Weighted cluster bounds for the Kondo lattice model on the chain of linked triangles at n = 1

Spin-½ electrons move on an infinite one-dimensional lattice with sites A, B and C in each cell. Each site i also has a localized spin ½, labelled i′. Each cell's bonds, with the far end's cell offset in brackets, are of three types:
  α (in triangles): A–B, B–C
  β (in triangles): A–C
  γ (links): C–A(1)
Coordination numbers are 3 for A and C, and 2 for B.

  H = −Σ_bonds t T_ij + Σ_sites J_K S_i·S_i′,

with T_ij = Σ_σ (c†_iσ c_jσ + h.c.), n_i = n_i↑ + n_i↓ and S_i the spin at i. Here t = 1 and J_K = 1. There is n = 1 electron per site, and e is the ground-state energy per site. How well do clusters of 2 to 5 sites, and stars, bound e from below?

Bounds are rounded outwards (lower ones down, upper ones up), and levels are rounded down unless marked “about”. Unless stated otherwise, gaps and percentages come from the printed numbers.

Single bonds. Sharing each site's terms equally among its bonds writes H as a sum of two-site operators h.
  α, 2 per cell (1 = A, 2 = B): h = −T_12 + (1/3) S_1·S_1′ + 0.5 S_2·S_2′. With N = 0 to 4 electrons the lowest levels are 0, −1.2314, −2.0405, −1.2314 and 0.
  β, 1 per cell (1 = A, 2 = C): h = −T_12 + (1/3)(S_1·S_1′ + S_2·S_2′). The levels are 0, −1/12 − (1/6)√43 ≥ −1.1763, −2.0248, −1/12 − (1/6)√43 ≥ −1.1763 and 0.
  γ, 1 per cell (1 = C, 2 = A): the same h as β.
The minima add, so e ≥ [2 × (−2.0405) − 2.0248 − 2.0248]/3 = −2.7102.

Stars. Give each site its own terms and half of each of its bonds. Its neighbours then enter through a single orbital 2, with hopping ½√(Σt²).
  A and C: Σt² = 3 × 1², so h = −√0.75 T_12 + S_1·S_1′, with lowest levels 0, −0.375 − 0.125√57 ≥ −1.3188, −1.8054, −0.375 − 0.125√57 ≥ −1.3188 and 0 for N = 0 to 4.
  B: Σt² = 2 × 1², so h = −√0.5 T_12 + S_1·S_1′, with lowest levels 0, −0.375 − 0.125√41 ≥ −1.1754, −1.5101, −0.375 − 0.125√41 ≥ −1.1754 and 0 for N = 0 to 4.
So e ≥ [2 × (−1.8054) − 1.5101]/3 ≥ −1.7070.

Upper bounds come from trial states. Uncorrelated sites, filled at random so as to minimize just the on-site terms, have energy −0.75. A Fermi sea among frozen local spins (hardly any net spin) gives e ≤ −1.3914. Matrix-product states of bond dimension 16, 40 and 100 give e ≤ −1.4876, −1.5030 and −1.5034. A gap is the distance from a lower bound to −1.5034, relative to the energy −0.75 + 1.5034 = 0.7534 gained over the uncorrelated sites.

Anderson's clusters. Averaging a ground state over the lattice's symmetries keeps its energy and gives equivalent terms equal means. The equivalent sites are A ~ C. So if a cluster operator h has the same total coefficient, for each type of term, as one cell of H − μ Σ n_i, then 3e − 3μ = ⟨h⟩, which is at least the lowest level λ of h over all sectors of particle number and Sᶻ. Each bound has its own best μ, and a cluster's means refer to a mixture of the lowest states of h with the right density. Several clusters (I, II, …) may share h, and then their λ add. In equal sharing, each of them counts once for every symmetric copy that it has per cell. The table gives the lower bound on e when each total is shared equally, and when the shares are optimized. Sites are named by position, so B1 is site B of cell 1.
row | sites | shape | bonds | largest sector | equal weights | optimized | gap | seconds
(a) | A0 B0 C0; B0 C0 A1 | triangle; path | 2α 1β; 1α 1γ | 56 | −1.9609 | −1.8443 | 45% | 0.2
(b) | A0 B0 C0 A1 | triangle, one dangling site | 2α 1β 1γ | 346 | −1.7273 | −1.6002 | 13% | 0.6
(c) | A0 B0 C0 A1 B1 | triangle, two dangling sites | 3α 1β 1γ | 2252 | −1.7082 | −1.5924 | 12% | 5
(d) | C0 A1 B1 C1 A2 | triangle, two dangling sites | 2α 1β 2γ | 2252 | −1.6716 | −1.5813 | 10% | 1
Optimized, (b) with 4 sites beats every equal-weight row.

Number the sites as listed, from 1. Row (a) has bonds α 12 23, β 13 in I and α 12, γ 23 in II. Its optimized weights, at μ = 0.17, round to
  h on I = −1.72(T_12 + T_23)/2 − T_13 + 0.71(S_1·S_1′ + S_3·S_3′)/2 + S_2·S_2′ − 1.26(n_1 + n_3)/2 − 0.13 n_2.
  h on II = −0.28 T_12 − T_23 + 1.01 S_2·S_2′ + 0.28 S_3·S_3′ + 0.48 n_2 + 0.44 n_3 − 0.04 n_1.
With 0, 1, 2, … electrons the lowest levels are about 0.00, −2.57, −4.67, −4.726, −4.50, −3.94, −2.78 on I; 0.00, −1.04, −1.316, −1.318, −1.319, −0.19, 1.76 on II. The proved minima give e ≥ [−4.7260 − 1.3189 + 0.17 × 3]/3 ≥ −1.8450. A separate certificate, not shown, has less rounded coefficients, and its own minima over all particle numbers give −1.8443.

Row (b) has bonds α 12 23, β 13, γ 34. Its optimized weights, at μ = 0.21, round to
  h = −0.62 T_12 − 1.38 T_23 − T_13 − T_34 + 1.79 S_3·S_3′ + 0.21 S_4·S_4′ + S_2·S_2′ − 0.33 n_1 − 0.31 n_3 + 0.22 n_4 − 0.21 n_2.
The levels are about 0.00, −3.22, −5.17, −5.407, −5.431, −5.430, −4.79, −3.68, −1.26. The proved minimum gives e ≥ [−5.4314 + 0.21 × 3]/3 ≥ −1.6005. A separate certificate with less rounded coefficients gives −1.6002.

Row (d) has bonds α 23 34, β 24, γ 12 45. In its certificate, at μ = 0.42, h is the sum over rows of the coefficient times the average of the operators.
operators | equal share | mean at equal shares (uncertified) | optimized coefficient, rounded
S_i·S_i′ on A and C, total 2:
  S_1·S_1′, S_5·S_5′ | 1/2 | −0.43 | 0.03
  S_2·S_2′, S_4·S_4′ | 1/2 | −0.14 | 1.97
n_i on A and C, total −0.84:
  n_1, n_5 | 1/2 | 1.22 | 0.01
  n_2, n_4 | 1/2 | 0.81 | −0.85
The terms that leave no choice add −2(T_23 + T_34)/2 − T_24 − (T_12 + T_45)/2 + S_3·S_3′ − 0.42 n_3.
The levels are about 0.00, −2.96, −5.12, −5.69, −5.87, −6.004, −5.94, −5.71, −5.13, −3.96, −2.52. The proved minimum gives e ≥ [−6.0038 + 0.42 × 3]/3 ≥ −1.5813. Equal weights let ⟨n_1⟩ exceed ⟨n_2⟩ by 0.41, and the optimum brings both to about 1.00.

Reweighting (d) gains 0.0903, or 54% of its gap at equal weights. By the unrounded bounds of separate runs, reweighting only S_i·S_i′ gives 63% of that gain and only n_i gives 39%.

The gap 0.0779 of (d) splits among the terms of H by the difference of their uncertified means:
term | coefficient per site | mean in the bound | in the best trial state | part of the gap
T_ij on α bonds | −2/3 | 0.903 | 0.915 | −0.008
T_ij on β bonds | −1/3 | 0.873 | 0.701 | 0.057
T_ij on γ bonds | −1/3 | 1.319 | 1.044 | 0.092
S_i·S_i′ on A and C | 2/3 | −0.166 | −0.265 | −0.066
S_i·S_i′ on B | 1/3 | −0.414 | −0.405 | 0.003

Result: −1.5813 ≤ e ≤ −1.5034, a gap of 10%. The lower bound comes from row (d), as worked above. The best mean-field energy found, −1.3914, is too high by 0.1120 to 0.1899.